A sum of squares for a compass model in a field on an infinite comb

Each site has a spin ½ with Pauli matrices X, Y, Z, and a string is a product of these. H is the sum of h over all shifts of the site numbers by multiples of 2. Enclose the ground-state energy per cell, e₀, for
  (a) h = −2Z₁Z₂ − X₁X₃ − X₁ − X₂ − Z₁ − Z₂
  (b) h = 3X₁X₂ + 3Z₁Z₃ − X₁ − X₂
  (c) h = −X₁X₂ − Z₁Z₃ − Y₁ − 2Y₂

Bounds are rounded outwards (lower ones down, upper ones up). Unless stated otherwise, percentages come from the rounded numbers as printed.

(a) Giving each term its own lowest eigenvalue, e₀ ≥ −7. The aim is to write the energy as a constant plus squares A†A, whose means cannot be negative. H is unchanged by shifts. Average the ground state over them, and write ≃ between operators that then have equal means. In A†A, two strings with real coefficients leave a cross term only if they commute, and a relative factor i reverses that. Take
  A₁ = 6 − X₅ − 5Z₅ − X₁X₅
    A₁² = 63 − 12X₅ − 60Z₅ − 12X₁X₅ + 2X₁ ≃ 63 − 10X₁ − 60Z₁ − 12X₁X₅
  A₂ = 10 − X₁X₃ − 5Z₃Z₄ − 2X₃X₅ − 4X₃ − 2Z₃ + 2iY₄
    A₂†A₂ = 154 − 20X₁X₃ − 100Z₃Z₄ − 40X₃X₅ − 80X₃ − 40Z₃ + 4X₁X₅ + 8X₁ + 20Z₄ − 20Z₃X₄ + 16X₅ ≃ 154 − 60X₁X₃ − 100Z₁Z₂ − 56X₁ − 40Z₁ + 4X₁X₅ + 20Z₂ − 20Z₁X₂
  A₃ = 3 − 2X₂ − 2Z₂ − iZ₁Y₂
    A₃†A₃ = 18 − 12X₂ − 12Z₂ − 4Z₁Z₂ + 4Z₁X₂
Let W = A₁² + 3A₂†A₂ + 15A₃†A₃, and compare it with the energy term by term:
operator | coefficient in W | in 180h
Z₁Z₂ | 3·(−100) + 15·(−4) = −360 | −360
X₁X₃ | 3·(−60) = −180 | −180
X₁ | −10 + 3·(−56) = −178 | −180
X₂ | 15·(−12) = −180 | −180
Z₁ | −60 + 3·(−40) = −180 | −180
Z₂ | 3·20 + 15·(−12) = −120 | −180
X₁X₅ | −12 + 3·4 = 0 | 0
Z₁X₂ | 3·(−20) + 15·4 = 0 | 0
1 | 63 + 3·154 + 15·18 = 795 | 0
So 180h ≃ W − 795 − 2X₁ − 60Z₂. As ⟨W⟩ ≥ 0 and no string's mean exceeds 1 in size, e₀ ≥ (−795 − 2 − 60)/180 = −857/180 ≥ −4.7612.

For an upper bound, take the state (unnormalized, with Z = 1 on ↑), repeated every two sites:
  6|↑↑⟩ + |↑↓⟩ + 2|↓↑⟩ + |↓↓⟩ on sites 1 and 2, with ⟨X₁⟩ = 13/21, ⟨Z₁⟩ = ⟨Z₁Z₂⟩ = 16/21, ⟨X₂⟩ = 8/21, ⟨Z₂⟩ = 19/21
A term's mean is the product of its parts' means in the blocks. This gives ⟨h⟩ = −2·(16/21) − (13/21)·(13/21) − 13/21 − 8/21 − 16/21 − 19/21 = −2017/441 ≤ −4.5736.

Hence −4.7612 ≤ e₀ ≤ −4.5736, a gap of 4.1% of the trial energy's depth below the spectrum's mean (at 0). A ring of 12 sites gives −4.610 (uncertified). Of the unrounded lower bound's slack in that ring, in shares rounded to add up, the squares in turn hold 23%, 38%, 14%, and the leftover terms 25%.

(b) Term by term, e₀ ≥ −8. Average as before. Take
  A₁ = 5 + 10X₃X₄ + 3iY₁Z₃ − 6iY₁X₂Z₃ − 8iY₃X₄Z₅
    A₁†A₁ = 234 + 100X₃X₄ + 60Y₁Y₃X₄ − 120Y₁X₂Y₃X₄ + 160Z₃Z₅ − 36X₂ ≃ 234 + 100X₁X₂ + 60Y₁Y₃X₄ − 120Y₁X₂Y₃X₄ + 160Z₁Z₃ − 36X₂
  A₂ = 8Z₁ + 7Z₃ − 3iY₁ + 6iY₁X₂ + 2iY₃X₄
    A₂†A₂ = 162 + 112Z₁Z₃ − 48X₁ + 96X₁X₂ + 28X₃X₄ − 36X₂ − 12Y₁Y₃X₄ + 24Y₁X₂Y₃X₄ ≃ 162 + 112Z₁Z₃ − 48X₁ + 124X₁X₂ − 36X₂ − 12Y₁Y₃X₄ + 24Y₁X₂Y₃X₄
Let W = A₁†A₁ + 5A₂†A₂:
operator | in W | in 240h
X₁X₂ | 100 + 5·124 = 720 | 720
Z₁Z₃ | 160 + 5·112 = 720 | 720
X₁ | 5·(−48) = −240 | −240
X₂ | −36 + 5·(−36) = −216 | −240
Y₁Y₃X₄ | 60 + 5·(−12) = 0 | 0
Y₁X₂Y₃X₄ | −120 + 5·24 = 0 | 0
1 | 234 + 5·162 = 1044 | 0
So 240h ≃ W − 1044 − 24X₂. Thus e₀ ≥ (−1044 − 24)/240 = −4.45.

For an upper bound, take these blocks side by side, repeated every four sites:
  |↑↑⟩ + |↑↓⟩ − 6|↓↑⟩ − 6|↓↓⟩ on sites 1 and 2, with ⟨X₁⟩ = ⟨X₁X₂⟩ = −12/37, ⟨Z₁⟩ = −35/37, ⟨X₂⟩ = 1
  5|↑↑⟩ + 6|↑↓⟩ − |↓↑⟩ − |↓↓⟩ on sites 3 and 4, with ⟨X₃⟩ = ⟨X₃X₄⟩ = −22/63, ⟨Z₃⟩ = 59/63, ⟨X₄⟩ = 62/63
The terms of h and of its shift by 2 give e₀ ≤ [3·(−12/37) + 3·(−35/37)·(59/63) + 12/37 − 1 + 3·(−22/63) + 3·(59/63)·(−35/37) + 22/63 − 62/63]/2 ≤ −4.3232.

Hence −4.45 ≤ e₀ ≤ −4.3232, a gap of 2.9% of the trial energy's depth below the spectrum's mean (at 0). A ring of 12 sites gives −4.352. The squares hold 66%, 34%, and the leftover terms 0%.

(c) Term by term, e₀ ≥ −5. Average as before. Take
  A₁ = 2 − 7Z₁Z₃ − 4iZ₁X₃ + 2iZ₁Y₃X₄ + 3Z₁Z₅
    A₁†A₁ = 82 − 28Z₁Z₃ + 12Z₁Z₅ − 56Y₃ − 28X₃X₄ − 42Z₃Z₅ ≃ 82 − 70Z₁Z₃ + 12Z₁Z₅ − 56Y₁ − 28X₁X₂
  A₂ = 4 − X₁X₂ − 4Y₂
    A₂² = 33 − 8X₁X₂ − 32Y₂
  A₃ = 3 − X₁X₂ − Z₁Z₃ − 2Y₁ − Z₁Z₅
    A₃² = 16 − 6X₁X₂ − 6Z₁Z₃ − 12Y₁ − 6Z₁Z₅ + 2Z₃Z₅ ≃ 16 − 6X₁X₂ − 4Z₁Z₃ − 12Y₁ − 6Z₁Z₅
Let W = A₁†A₁ + 5A₂² + 2A₃²:
operator | in W | in 80h
X₁X₂ | −28 + 5·(−8) + 2·(−6) = −80 | −80
Z₁Z₃ | −70 + 2·(−4) = −78 | −80
Y₁ | −56 + 2·(−12) = −80 | −80
Y₂ | 5·(−32) = −160 | −160
Z₁Z₅ | 12 + 2·(−6) = 0 | 0
1 | 82 + 5·33 + 2·16 = 279 | 0
So 80h ≃ W − 279 − 2Z₁Z₃. Thus e₀ ≥ (−279 − 2)/80 = −3.5125.

For an upper bound, take the state, repeated every two sites:
  −7i|↑↑⟩ + 7|↑↓⟩ + 3|↓↑⟩ + i|↓↓⟩ on sites 1 and 2, with ⟨Y₁⟩ = 14/27, ⟨Z₁⟩ = 22/27, ⟨Y₂⟩ = 26/27, ⟨X₁X₂⟩ = 7/27
This gives ⟨h⟩ = −7/27 − (22/27)·(22/27) − 14/27 − 2·(26/27) = −2455/729 ≤ −3.3676.

Hence −3.5125 ≤ e₀ ≤ −3.3676, a gap of 4.3% of the trial energy's depth below the spectrum's mean (at 0). A ring of 12 sites gives −3.417. The squares hold 49%, 3%, 37%, and the leftover terms 11%.